P–H stretches of the phosphine cation with 2 quanta

In the phosphine cation (SMILES [PH3+]), take 3 P–H bonds that share their P atom, and no other motion. With Δrᵢ a bond's extension and Morse parameters a = 1.61 Å⁻¹, let xᵢ = aᵢΔrᵢ ∈ ℝ, pᵢ = −i∂/∂xᵢ and yᵢ = 1 − exp(−xᵢ). Masses, angles and B3LYP/def2-TZVPP force constants, rounded, give in cm⁻¹

H = 44.8(p₁² + p₂² + p₃²) − 1.1(p₁p₂ + p₁p₃ + p₂p₃) + 34900(y₁² + y₂² + y₃²) − 500(y₁y₂ + y₁y₃ + y₂y₃).

With eigenvalues E₀ ≤ E₁ ≤ … counted by multiplicity, enclose the cluster E₄ to E₉, in which the bonds share 2 quanta. All claims are about this model, not about experiment.

Bounds, including derived ones and the highest Ritz value, are rounded outwards (lower ones down, upper ones up), and the fraction paid for each cross term is rounded up. Percentages come from the printed numbers.

Uncoupled, the Morse levels are 2500.816(v + ½) − 44.8(v + ½)². In products of those states the cluster's diagonal energies are 8448.7 for |200⟩, |020⟩, |002⟩; 8537.6 for |110⟩, |101⟩, |011⟩. Moving one quantum gives elements such as ⟨200|H|110⟩ = −31.6 and ⟨110|H|101⟩ = −23.0; for harmonic bonds 1 and 2 with a single quantum it would be −0.55·27.91 − 250/27.91 = −24.3, where 27.91 is √(34900/44.8). The eigenvalues of this block are the usual local-mode estimate, and are not bounds.

To count levels, pay for each cross term out of its two squares (2|ab| ≤ a² + b²). That leaves 0.974 of the pᵢ² terms and 0.984 of the yᵢ² terms, so H is at least a sum of Morse oscillators with levels 2448.267(v + ½) − 43.6352(v + ½)². It gives E₄ ≥ 8274.3, which is 128 too low. But it has just 10 states with at most 2 quanta, and the lowest of the others, |003⟩, proves E₁₀ ≥ 10460.8.

That is 1892 above the highest Ritz value in those 10 products, 8569.02, so Temple's inequality, with that Ritz vector's variance, gives E₉ ≥ 8568.81. For the other levels it would divide by spacings inside the cluster. Lehmann's method needs only the outer gap: if (H − λ)(H − 10460.8) is negative on a j-dimensional space, then E_(10−j) > λ. The table gives the distance between Lehmann's and Ritz's bounds before rounding (but with their floating-point margins), for three levels and for the widest in the cluster, which is also given relative to the cluster's spread of 167.

quanta in the basis | functions | E₀ | E₄ | E₉ | widest | widest/spread | time
≤ 2 | 10 | 0.0012 | 0.27 | 0.20 | 0.31 | 0.19% | 50 ms
≤ 4 | 35 | 7.1×10⁻⁶ | 0.026 | 0.0099 | 0.026 | 0.016% | 70 ms
≤ 6 | 84 | 1.8×10⁻⁷ | 0.00026 | 9.5×10⁻⁵ | 0.00026 | 0.00016% | 200 ms
≤ 8 | 165 | 2.0×10⁻⁷ | 4.4×10⁻⁶ | 1.7×10⁻⁶ | 4.4×10⁻⁶ | 2.6×10⁻⁶% | 400 ms

The best enclosures are 3717.11125 ≤ E₀ ≤ 3717.11126 and the following. The last column is the Ritz state's weight on products with all quanta in one bond, uncertified.

level | enclosure | block's eigenvalue | which is | weight
E₄ | [8402.18321, 8402.18322] | 8402.308 | too high | 0.67
E₅, E₆ | [8440.98990, 8440.98992] | 8441.151 | too high | 0.93
E₇ | [8536.25577, 8536.25578] | 8536.383 | too high | 0.33
E₈, E₉ | [8568.88894, 8568.88895] | 8569.012 | too high | 0.07

The same calculation encloses the lower clusters. The lowest 3 levels of a cluster span [69.046, 69.047] with 1 quantum and [38.806, 38.807] with 2. So for these P–H bonds the span provably shrinks from 1 to 2 quanta.

Gaps and ratios use the printed bounds unless stated. Intermediate decimals and uncertified values are each rounded from full precision.